Temple's bound with a proved gap for a 15-site piece of the square lattice in the Hubbard model

The sites, with one orbital each, lie on a square grid:

 1   2   3   4   5
 6   7   8       9  10
11  12  13      14  15

The 19 nearest-neighbour bonds are 1–2–3–4–5, 6–7–8, 9–10, 11–12–13, 14–15, 1–6, 2–7, 3–8, 5–9, 6–11, 7–12, 8–13, 9–14 and 10–15. The Hamiltonian is H = −t Σ hᵢⱼ + U Σ nᵢ↑nᵢ↓, where hᵢⱼ = Σσ (c†ᵢσ cⱼσ + h.c.) hops along a bond. Here t = 1 and U = 6, so energies are in units of t.

With five electrons and total spin 3/2, this finite lattice model has 17,472 multiplets, with energies E₀ ≤ E₁ ≤ …. We bound E₀ from both sides, using only products of the Hamiltonian with vectors.

Bounds are rounded outwards: lower ones (including Temple's ρ) down, and upper ones (the mean energies) up. Differences and percentages come from the printed numbers.

Temple's inequality says that a state with mean energy m and variance σ² gives E₀ ≥ m − σ²/(ρ − m), provided that m < ρ ≤ E₁. It follows from ⟨(H − E₀)(H − ρ)⟩ ≥ 0. A Ritz value for E₁ is an upper bound, so it can't serve as ρ. But the repulsion is positive, so no level Eⱼ falls as U grows, and at U = 0 all are known. The one-electron levels are ±2.859, ±2.190, ±1.680, ±1.414, ±1.054, ±0.312 and 0 (three times). Listing their occupations from the lowest up, the free quartets begin:

level | occupations | energy
E₀ | 2111 | −11.002
E₁ | 21101 | −10.642
E₂ | 21011 | −10.376
E₃ | 1211 | −10.333
E₄ | 12101 | −9.973
E₅ | 211001 | −9.900

The free E₁ gives ρ = −10.642, but at U = 6 the best trial state has m = −10.1143649, which is above it. So start from E₄ ≥ −9.973 and raise U in steps, with the start and the steps planned from the numerical low spectrum up to the final U. Eⱼ ≥ x means that at most j levels lie below x, so finding i of them in a window under x leaves at most j − i below the window, there and at all larger U. Residuals verify each value to 10⁻⁴ (0.2 s in all, without the planning).

U | known | eigenvalues found below that | conclusion
1.85 | E₄ ≥ −9.973 | −9.9820, −10.0172 | E₂ ≥ −10.018
4.5 | E₂ ≥ −10.018 | −10.0268 | E₁ ≥ −10.027

So ρ = −10.027 is valid at U = 6, whereas such a chain from E₂ or E₃ is estimated to end near −10.38 or −10.35. The trial states are Lanczos vectors grown from the free ground quartet, which has Σ⟨nᵢ↑nᵢ↓⟩ = 2×0.0185 + 2×0.0384 + 0.0303 + 0.0034 + 0.0004 + 2×0.0381 + 0.0592 + 0.0002 + 2×0.00003 + 0.0104 + 0.00001 ≈ 0.2940, and so m ≈ −11.002 + 6×0.2940. The tridiagonal matrix begins with −9.24, −0.26, −2.84, −1.26, −2.27 on its diagonal and 2.73, 2.48, 3.70, 4.00 beside it. Lehmann's bound is Temple's for the vector of the same Krylov space that makes it highest. Widths are shares of the 0.876 that m gains in all.

Lanczos steps | m ≥ E₀ | σ² | ρ − m | Temple | width | Lehmann | width
0 | −9.238 | 7.47 | −0.789 | no bound | – | no bound | –
1 | −10.004 | 0.449 | −0.023 | no bound | – | no bound | –
2 | −10.072 | 0.136 | 0.045 | −13.1 | 346% | −12.53 | 281%
3 | −10.0919 | 0.0462 | 0.0649 | −10.81 | 82% | −10.60 | 58%
4 | −10.100 | 0.0255 | 0.073 | −10.45 | 40% | −10.30 | 23%
6 | −10.1093 | 0.0171 | 0.0823 | −10.32 | 24% | −10.175 | 7.5%
8 | −10.113 | 0.00465 | 0.086 | −10.168 | 6.3% | −10.136 | 2.6%
10 | −10.1140 | 0.00107 | 0.0870 | −10.127 | 1.5% | −10.1201 | 0.70%
12 | −10.1143 | 0.000222 | 0.0873 | −10.1169 | 0.30% | −10.1157 | 0.16%
15 | −10.11435 | 0.000035 | 0.08735 | −10.11476 | 0.047% | −10.11455 | 0.023%
20 | −10.1143649 | 0.00000404 | 0.0873649 | −10.114412 | 0.0054% | −10.114378 | 0.0015%

Taking E₀ ≈ −10.1143649, after six steps the upper bound is off by 0.0051 and Temple's by 0.21. The inequality allows the admixed states to sit at ρ, 0.0874 above E₀, while their typical excitation energy σ²/(m − E₀) is 0.0171/0.0051 ≈ 3.4. The numerical E₁ ≈ −9.935 in place of ρ would narrow Temple's last bracket by a factor of 2.05. Temple's last bound is −10.114412, and Lehmann's best gives −10.114378 ≤ E₀ ≤ −10.1143649. This quartet is nondegenerate, with the next at least 0.0873649 higher.